Relaxation rate of a birth–death process with self-repressed production

A count n = 0, 1, 2, … rises by one at rate b(n) = 40/(n + 5) (self-repressed production) and falls by one at rate d(n) = n + 8n/(n + 4) (decay + Michaelis–Menten removal). Bound the generator's gap Δ, with no cut-off on n.

Bounds are rounded outwards (lower ones down, upper ones up), and the constant B in Hardy's inequality is rounded up. Percentages come from the printed bounds.

For any observable f, the differences f(n+1) − f(n) decay under a tridiagonal matrix whose row n is −d(n), a(n) = b(n) + d(n+1), −b(n+1). Constants drop out, so its lowest level is Δ. A positive trial vector with successive ratios v(n) gives Chen's Barta-type bound Δ ≥ inf κ(n), κ = a(n) − d(n)/v(n−1) − b(n+1)v(n).
With v = 1, κ = (n³ + 15n² + 146n + 472)/[(n + 5)(n + 4)(n + 6)], and runs 59/15, 3.02, 52/21, 134/63, 17/9, 1.72, …. Its infimum is the limit n → ∞, so Δ ≥ 1.
With v = 7/6, κ = (3n⁴ + 90n³ + 661n² + 2886n + 7112)/[21(n + 5)(n + 4)(n + 6)], and runs 127/45, 2.44, 97/42, 2.30, 149/63, 2.46, …. Its least value is at n = 3, so Δ ≥ 2.30.

From π(n+1)/π(n) = b(n)/d(n+1), the equilibrium π runs 0.060, 0.186, 0.265, 0.236, 0.147, 0.069, 0.026, 0.0077, …, with median 2. Hardy's inequality gives Δ ≥ 1/(4B), where B is the largest product of a tail's probability and the resistance Σ1/(πb) between it and the median. From the unrounded π, the largest on each side are 0.2461 × 0.8075 for n ≤ 1 and 0.2526 × 1.507 for n ≥ 4. So Δ ≥ 1/(4 × 0.381) ≥ 0.656.

To force κ ≥ x, take p(n) = b(n+1)v(n) from the pivots p(n) = a(n) − x − b(n)d(n)/p(n−1):
n | b | d | a | p at x = 2.39, rounded down | at 2.4, up
0 | 8 | 0 | 10.6 | 8.21 | 8.2
1 | 20/3 | 2.6 | 34/3 | 6.832 | 6.82
2 | 40/7 | 14/3 | 85/7 | 5.849 | 5.833
3 | 5 | 45/7 | 13 | 5.114 | 5.09
4 | 40/9 | 8 | 125/9 | 4.546 | 4.504
5 | 4 | 85/9 | 14.8 | 4.099 | 4.013
6 | 40/11 | 10.8 | 173/11 | 3.756 | 3.541
7 | 10/3 | 133/11 | 50/3 | 3.546 | 2.885
8 | 40/13 | 40/3 | 229/13 | 3.655 | 0.9951
9 | 20/7 | 189/13 | 130/7 | – | −25.57
As p(8) ≥ (5/4)b(9), continue with v = 5/4. Then κ(9 + j) − 2.39 ≥ (20j⁴ + 1041j³ + 18542j² + 134227j + 332330)/[100(j + 14)(j + 13)(j + 15)] ≥ 0, so Δ ≥ 2.39. The pivot −25.57 shows that a finite block has a level at or below 2.4, so Δ ≤ 2.4.

The same two tests, with x optimized:
pivots kept | tail v | Δ ≥ | Δ ≤ | width over the best upper bound | seconds
2 | 7/6 | 2.304 | 6.79 | 187% | 0.2
4 | 7/6 | 2.363 | 3.62 | 53% | 0.2
6 | 8/7 | 2.3843 | 2.66 | 12% | 0.2
7 | 9/8 | 2.3907 | 2.50 | 4.6% | 0.2
9 | 11/10 | 2.39268 | 2.4020 | 0.39% | 0.2
11 | 11/10 | 2.39273 | 2.39316 | 0.018% | 0.2
13 | 11/10 | 2.39273 | 2.39275 | <0.001% | 0.2

So 2.39273 ≤ Δ ≤ 2.39275, a width of under 0.001% of the upper bound. Hardy reaches 27% of that bound, and v = 7/6 reaches 96%. The test function n has ⟨b⟩/Var n ≈ 5.48/2.23, about 1.03 times that bound (uncertified).